Spectral gap of a quantum graph with eleven vertices and eleven wires

The wires are AB, BC, BD, BE, DI, EH, FH, FJ, HK of length 1; DF, EG of length 3. The Hamiltonian is −d²/dx², with ψ continuous and outgoing slopes that add up to zero at each vertex, so λ₁ = 0. Bound the gap λ₂. Does deleting a wire raise it or lower it?

Bounds are rounded outwards (lower ones down, upper ones up). Percentages and ratios come from the printed bounds.

Cutting AB, BC, DI, EG, FJ or HK disconnects the graph, so rearrangement compares it only with an interval of the same length 15 (Nicaise): λ₂ ≥ π²/225 ≥ 0.0438.

From above, take ψ linear on each wire, with A = −1, B = −1, C = −1, D = −3, E = 2, F = −3, G = 12, H = −1, I = −4, J = −3, K = −1.

wire | ℓ | ∫ψ′² | ∫ψ | ∫ψ²
AB | 1 | 0 | −1 | 1
BC | 1 | 0 | −1 | 1
BD | 1 | 4 | −2 | 13/3
BE | 1 | 9 | 1/2 | 1
DF | 3 | 0 | −9 | 27
DI | 1 | 1 | −7/2 | 37/3
EG | 3 | 100/3 | 21 | 172
EH | 1 | 9 | 1/2 | 1
FH | 1 | 4 | −2 | 13/3
FJ | 1 | 0 | −3 | 9
HK | 1 | 0 | −1 | 1
all | 15 | 181/3 | −1/2 | 234

With its mean removed, λ₂ ≤ (181/3)/(234 − (−1/2)²/15) = 3620/14039 ≤ 0.2579.

On all such functions, ∫ψ′² − 0.24∫ψ² has the diagonal (0.92, 3.68, 0.92, 1.933, 1.933, 1.933, 0.09333, 2.76, 0.92, 0.92, 0.92) and the off-diagonals −1.04 for ℓ = 1 and −0.4533 for ℓ = 3. Of its pivots 0.920, 2.50, 0.488, 1.12, 0.527, 1.54, −0.348, 3.02, 0.215, 0.200, 0.438, one is negative, so these functions' gap exceeds 0.24. The rest of a general ψ vanishes at the vertices, adds its energy without a cross term, and costs at least π²/9. By Cauchy–Schwarz, 1/λ₂ ≤ 1/0.24 + 9/π², so λ₂ ≥ 0.1969. Dividing the wires into equal elements, the same two arguments give:

length | nodes | lower | upper | width/upper | time
1 | 15 | 0.2187 | 0.2238 | 2.3% | 1 ms
1/2 | 30 | 0.2194 | 0.2207 | 0.59% | 2 ms
1/4 | 60 | 0.21961 | 0.21992 | 0.14% | 3 ms
1/8 | 120 | 0.219654 | 0.219732 | 0.035% | 10 ms

On a wire of length ℓ, a solution of energy k² is fixed by its end values, which allows an exact count. The number of levels below k² is Σ⌊kℓ/π⌋ plus the number of negative Gaussian pivots of the vertex matrix with diagonal Σ cot kℓ and off-diagonals −1/sin kℓ.

Here every kℓ is below π, so only the pivots count.

k | pivots, A to K | count
0.46868 | 1.98, 5.42, 1.07, 2.45, 1.31, 3.33, −0.703, 5.98, 0.292, 0.063, 0.0073 | 1
0.46869 | 1.98, 5.42, 1.07, 2.45, 1.31, 3.33, −0.703, 5.98, 0.292, 0.062, −0.0021 | 2

The count alone gives 0.2196609 ≤ λ₂ ≤ 0.2196704, and its lower bound is 5.0 times the first one.

Deleting a wire removes both a connection and some length. The same count is repeated for each wire that lies on a loop.

deleted | trial ψ at its vertices | new λ₂ ≥ | new λ₂ ≤ | change of midpoint
BE | −1, 2 | 0.074068 | 0.074069 | −66%
EH | 2, −1 | 0.082892 | 0.082894 | −62%
BD | −1, −3 | 0.10063 | 0.10064 | −54%
FH | −3, −1 | 0.10684 | 0.10685 | −51%
DF | −3, −3 | 0.20842 | 0.20843 | −5.1%

Among these, the largest fall is 66%, for BE.